A moment bootstrap for the extended Hubbard model of polyacene

An infinite chain of C4H2 units is modelled by one π orbital on each of the sites A, B, C, D (carbon). Each cell's bonds, with the far end's cell offset in brackets, are of two types:
  α: A–B, C–D, B–A(1), D–C(1), with t = 2.4
  β: A–C, with t = 2.2
Coordination numbers are 3 for A and C, and 2 for B and D.

  H = Σ_bonds [−t T_ij + V q_i q_j] + Σ_sites (U/2) q_i²,

with T_ij = Σ_σ (c†_iσ c_jσ + h.c.) and q_i = n_i − 1. Here V = 2 and U = 6. Energies are in eV. There is n = 1 electron per site, and e is the ground-state energy per site. Which families of operators raise the lower bound on e most?

Bounds on e are rounded outwards (lower ones down, upper ones up). Gaps and percentages come from the rounded bounds.

For any operators O_a, the matrix ⟨O_a† O_b⟩ is positive semidefinite. The expectation values (moments) of a ground state averaged over the symmetries of H, particle–hole included, obey this. So the least energy of all symmetric moments that do, and that have the given density, is a lower bound, which a sum of squares certifies. Sites are named by position, so B1 is site B of cell 1. The equations of motion
  [c↑(A1), H] = −2.4 [c↑(B0) + c↑(B1)] + 6(n↓(A1) − ½) c↑(A1) − 2.2 c↑(C1) + 2 [q(B0) + q(B1) + q(C1)] c↑(A1),
  [c↑(B0), H] = −2.4 [c↑(A0) + c↑(A1)] + 6(n↓(B0) − ½) c↑(B0) + 2 [q(A0) + q(A1)] c↑(B0)
suggest which O to try.

Positive density matrices on single bonds, kept throughout, give e ≥ −5.6553. At that optimum the amplitudes g = ⟨c†_i↑ c_j↑⟩ around site A have Σg² = 3 × 0.4996² ≈ 0.749, above Pauli's limit ⟨n↑⟩(1 − ⟨n↑⟩) = 0.500 × 0.500 ≈ 0.250. Operators are taken from windows: those of radius 0 to 6, counted in bonds, around the site B0 hold 1, 3, 7, 12, 16, 20 and 24 sites. Taking as O every c_i and c†_i in the largest window gives −3.2778. That optimum has Σg² = 2 × 0.299² + 0.209² ≈ 0.222. The site is empty, spin up, spin down or doubly occupied with probabilities 0.0496, 0.4504, 0.4504 and 0.0496, for which Cauchy–Schwarz allows 0.4504(√0.0496 + √0.0496)² ≈ 0.089, so no state has these moments. Adding b_iσ = (2n_i,−σ − 1)c_iσ gives −3.0891. With windows of radius 0, 1, 2, 3, 5 and 6 this bound is −5.6553, −4.2511, −3.1833, −3.1319, −3.0922 and −3.0891.

Upper bounds come from trial states. Uncorrelated sites, filled at random so as to minimize just the on-site terms, have energy 0. A Hartree–Fock state (local spins up to 0.19, hardly any net spin) gives e ≤ −2.2594. Matrix-product states of bond dimension 16, 40 and 100 give e ≤ −2.2811, −2.3634 and −2.3830. A gap is the distance from a lower bound to −2.3830, relative to the energy 2.3830 gained over the uncorrelated sites.

Each round now tries every remaining family and keeps the best. One-site operators fill the window of radius 4, and the others that of radius 3, which has 12 bonds. Here a pair i, j is a bond; a triple i, j, k is any three connected sites; l is two bonds from i; ñ_i = n_i − 1; S is the spin. Adjoints and all spin components are included. The 4-site ρ is the density matrix of the sites A0 B0 C0 D0. A ground state also has ⟨[H, O]⟩ = 0, which is tried for number-conserving O of low degree whose equation needs no new moments. Trials above a size limit were skipped. Each entry is the rise of the rounded lower bound, in percent of the distance 0.7061 from −3.0891 to the upper bound, and 0 stands for anything under 0.05.
family | new moments at first | round 1 | round 2 | round 3 | round 4
{n_i, n_i², S_i, c†_i c_j} | 164 | 56.4 | 0.8 | 2.0 | not tried
{c_i c_i, c_i c_j} | 59 | 0 | 0 | 1.3 | 0.2
ñ_i c_j | 110 | 73.9 | kept | kept | kept
S_i c_j | 138 | 29.2 | 5.2 | not tried | not tried
c†_i c_j c_j | 109 | 4.0 | 3.3 | 4.2 | kept
S_i S_j | 54 | 0 | 0 | 0 | 0
ñ_i ñ_j | 22 | 0 | 0 | 0 | 0
ñ_i b_j | 110 | 26.6 | 4.2 | 1.3 | not tried
c†_i c_j c_k | 852 | 9.6 | 6.0 | kept | kept
S_i S_l | 116 | 0 | 0 | 0 | not tried
4-site ρ | 264 | 13.6 | 0.3 | 0.3 | not tried
⟨[H, O]⟩ = 0 | 0 | no equations | 0 | 3.3 | 1.2
Once c†_i c_j c_k is in, the gain from ⟨[H, O]⟩ = 0 grows from 0% to 3.3%. Once c†_i c_j c_k is in, the gain from {c_i c_i, c_i c_j} grows from 0% to 1.3%. Most of what {n_i, n_i², S_i, c†_i c_j} offered in round 1 is also supplied by ñ_i c_j. Most of what S_i c_j offered in round 1 is also supplied by ñ_i c_j.

In the ladder each row adds to those above it. The last columns are some uncertified means at one optimum. Sums and limits use their unrounded values.
added | moments | largest matrix | seconds for this solve alone | lower bound | gap | q_i² on A and C | q_i² on B and D | T_ij on α | q_i q_j on α | T_ij on β | Σg² | its Cauchy–Schwarz limit
bonds only | 14 | 4 | <0.1 | −5.6553 | 137% | 0.479 | 0.479 | 1.998 | −0.479 | 1.998 | 0.749 | 0.250
c_i | 30 | 24 | <0.1 | −3.2778 | 38% | 0.099 | 0.099 | 1.195 | −0.099 | 0.834 | 0.222 | 0.089
b_i | 69 | 48 | 0.1 | −3.0891 | 30% | 0.454 | 0.454 | 1.197 | −0.454 | 0.806 | 0.220 | 0.248
ñ_i c_j | 179 | 72 | 0.2 | −2.5671 | 7.7% | 0.407 | 0.323 | 1.129 | −0.210 | 0.813 | 0.201 | 0.241
c†_i c_j c_k | 1218 | 168 | 8 | −2.5250 | 6.0% | 0.409 | 0.325 | 1.137 | −0.190 | 0.804 | 0.202 | 0.242
c†_i c_j c_j | 1545 | 192 | 12 | −2.4956 | 4.7% | 0.420 | 0.336 | 1.139 | −0.187 | 0.811 | 0.203 | 0.244
⟨[H, O]⟩ = 0 | 1545 | 192 | 13 | −2.4873 | 4.4% | 0.432 | 0.350 | 1.153 | −0.187 | 0.808 | 0.207 | 0.245
A spin with three neighbours has Σ_j S_i·S_j ≥ −1.25. In the row 'c†_i c_j c_k', site A holds a spin with probability 0.590, which allows −0.738, yet the sum is −0.762. The later rows respect this to 0.01 at that site.

From the bound −2.4873 after round 4, leaving out ñ_i c_j costs 0.4651; c_i costs 0.4387; b_i costs 0.1559; c†_i c_j c_k costs 0.0566; c†_i c_j c_j costs 0.0147; ⟨[H, O]⟩ = 0 costs 0.0083.

The gap 0.1043 of the best bound splits among the terms of H by the difference of their uncertified means:
term | coefficient per site | mean in the bound | in the best trial state | part of the gap
q_i² on A and C | 1.5 | 0.4321 | 0.4207 | −0.017
q_i² on B and D | 1.5 | 0.3498 | 0.3652 | 0.023
T_ij on α bonds | −2.4 | 1.1535 | 1.1329 | 0.049
q_i q_j on α bonds | 2 | −0.1874 | −0.1631 | 0.049
T_ij on β bonds | −0.55 | 0.8078 | 0.8349 | −0.015
q_i q_j on β bonds | 0.5 | −0.1456 | −0.1151 | 0.015

Result: −2.4873 ≤ e ≤ −2.3830 eV, a gap of 4.4%. The best mean-field energy found, −2.2594, is too high by 0.1236 to 0.2279.